A particle in a wavy disc with the harmonics 1, 2 and 3

A hard wall follows (1.5ρ cos t, ρ sin t), with ρ = 1 + 0.3 cos t − 0.1 cos 2t − 0.1 cos 3t. Bound the lowest eigenvalue λ of the continuum −∇² inside.

Bounds, including those on the sums u and v, are rounded outwards (lower ones down, upper ones up). Percentages come from the printed bounds.

The area is 1.5825π, so Faber–Krahn gives λ ≥ 3.654. In polar coordinates, these two sums solve −∇²ψ = k²ψ exactly, for k = 1.92 and 1.94:

u = J₀(1.92r) + 0.79 J₁(1.92r) cos θ + 0.46 J₂(1.92r) cos 2θ − 0.31 J₃(1.92r) cos 3θ + 0.63 J₄(1.92r) cos 4θ − 2.7 J₅(1.92r) cos 5θ + 5.5 J₆(1.92r) cos 6θ − 12 J₇(1.92r) cos 7θ
v = J₀(1.94r) + 0.8 J₁(1.94r) cos θ + 0.45 J₂(1.94r) cos 2θ − 0.3 J₃(1.94r) cos 3θ + 0.58 J₄(1.94r) cos 4θ − 2.5 J₅(1.94r) cos 5θ + 5 J₆(1.94r) cos 6θ − 11 J₇(1.94r) cos 7θ

Along the part of the wall that symmetry doesn't repeat, with each term rounded to three decimals and left out if that gives zero:

t | r, θ | u on the wall | v on the wall
0° | 1.650, 0.0° | −0.312 + 0.217 + 0.223 − 0.105 + 0.098 − 0.146 + 0.084 − 0.043 = 0.016 | −0.320 + 0.209 + 0.218 − 0.103 + 0.093 − 0.141 + 0.080 − 0.042 = −0.006
15° | 1.667, 10.1° | −0.320 + 0.203 + 0.209 − 0.092 + 0.077 − 0.096 + 0.043 − 0.015 = 0.009 | −0.329 + 0.195 + 0.203 − 0.090 + 0.073 − 0.093 + 0.041 − 0.015 = −0.015
30° | 1.684, 21.1° | −0.329 + 0.183 + 0.165 − 0.049 + 0.010 + 0.042 − 0.055 + 0.041 = 0.008 | −0.337 + 0.175 + 0.160 − 0.048 + 0.010 + 0.040 − 0.053 + 0.041 = −0.012
45° | 1.635, 33.7° | −0.304 + 0.188 + 0.086 + 0.020 − 0.067 + 0.138 − 0.074 + 0.023 = 0.010 | −0.313 + 0.181 + 0.084 + 0.020 − 0.064 + 0.133 − 0.071 + 0.022 = −0.008
60° | 1.489, 49.1° | −0.209 + 0.201 − 0.032 + 0.074 − 0.069 + 0.039 + 0.020 − 0.022 = 0.002 | −0.220 + 0.199 − 0.031 + 0.073 − 0.065 + 0.038 + 0.019 − 0.021 = −0.008
75° | 1.286, 68.1° | −0.033 + 0.149 − 0.147 + 0.060 + 0.002 − 0.047 + 0.014 + 0.004 = 0.002 | −0.045 + 0.149 − 0.145 + 0.059 + 0.002 − 0.045 + 0.014 + 0.004 = −0.007
90° | 1.100, 90.0° | 0.160 − 0.173 + 0.026 − 0.009 = 0.004 | 0.147 − 0.172 + 0.025 − 0.009 = −0.009
105° | 0.977, 111.9° | 0.296 − 0.171 − 0.108 − 0.031 + 0.001 + 0.013 + 0.003 − 0.001 = 0.002 | 0.285 − 0.173 − 0.107 − 0.031 + 0.001 + 0.013 + 0.003 − 0.001 = −0.010
120° | 0.917, 130.9° | 0.363 − 0.300 − 0.019 − 0.024 − 0.013 − 0.004 + 0.001 + 0.001 = 0.005 | 0.353 − 0.304 − 0.019 − 0.024 − 0.012 − 0.004 + 0.001 + 0.001 = −0.008
135° | 0.914, 146.3° | 0.366 − 0.381 + 0.052 − 0.006 − 0.009 − 0.010 − 0.003 = 0.009 | 0.355 − 0.387 + 0.052 − 0.005 − 0.009 − 0.010 − 0.003 = −0.007
150° | 0.961, 158.9° | 0.314 − 0.429 + 0.108 + 0.015 + 0.002 − 0.003 − 0.002 − 0.001 = 0.004 | 0.303 − 0.434 + 0.107 + 0.015 + 0.002 − 0.003 − 0.002 − 0.001 = −0.013
165° | 1.022, 169.9° | 0.246 − 0.450 + 0.149 + 0.033 + 0.015 + 0.011 + 0.003 + 0.001 = 0.008 | 0.234 − 0.455 + 0.147 + 0.033 + 0.015 + 0.011 + 0.003 + 0.001 = −0.011
180° | 1.050, 180.0° | 0.215 − 0.455 + 0.164 + 0.041 + 0.022 + 0.020 + 0.007 + 0.002 = 0.016 | 0.203 − 0.459 + 0.162 + 0.040 + 0.021 + 0.019 + 0.007 + 0.002 = −0.005

A fine grid with a bound on the second derivative proves u ≥ 0.0011 and v ≤ −0.0045 on the whole wall. As v(0) = 1, a nodal domain of v lies inside, so λ ≤ 1.94² = 3.7636. If u were negative somewhere inside, that nodal domain would have the level 1.92², and so by Faber–Krahn an area of at least 1.568π. For r ≤ 0.15, |Jₘ(x)| ≤ (x/2)ᵐ/m! gives u ≥ J₀(0.288) − 0.119 > 0. The remaining area 1.56π is too small. So u is positive, and by Barta λ ≥ 1.92² = 3.6864. Linear programs for the coefficients, which must leave a margin for the gaps in the grid, give:

highest order | lower | upper | gap/upper | time
0 | 2.03 | 7.02 | 71% | 0.3 s
1 | 2.90 | 4.79 | 39% | 0.4 s
2 | 3.43 | 3.96 | 13% | 0.4 s
4 | 3.57 | 3.84 | 7.0% | 0.6 s
7 | 3.701 | 3.728 | 0.72% | 0.9 s
11 | 3.707 | 3.723 | 0.43% | 1.2 s
17 | 3.7112 | 3.7181 | 0.19% | 2.0 s

The best lower bound, 3.7112, beats Faber–Krahn by 1.6%.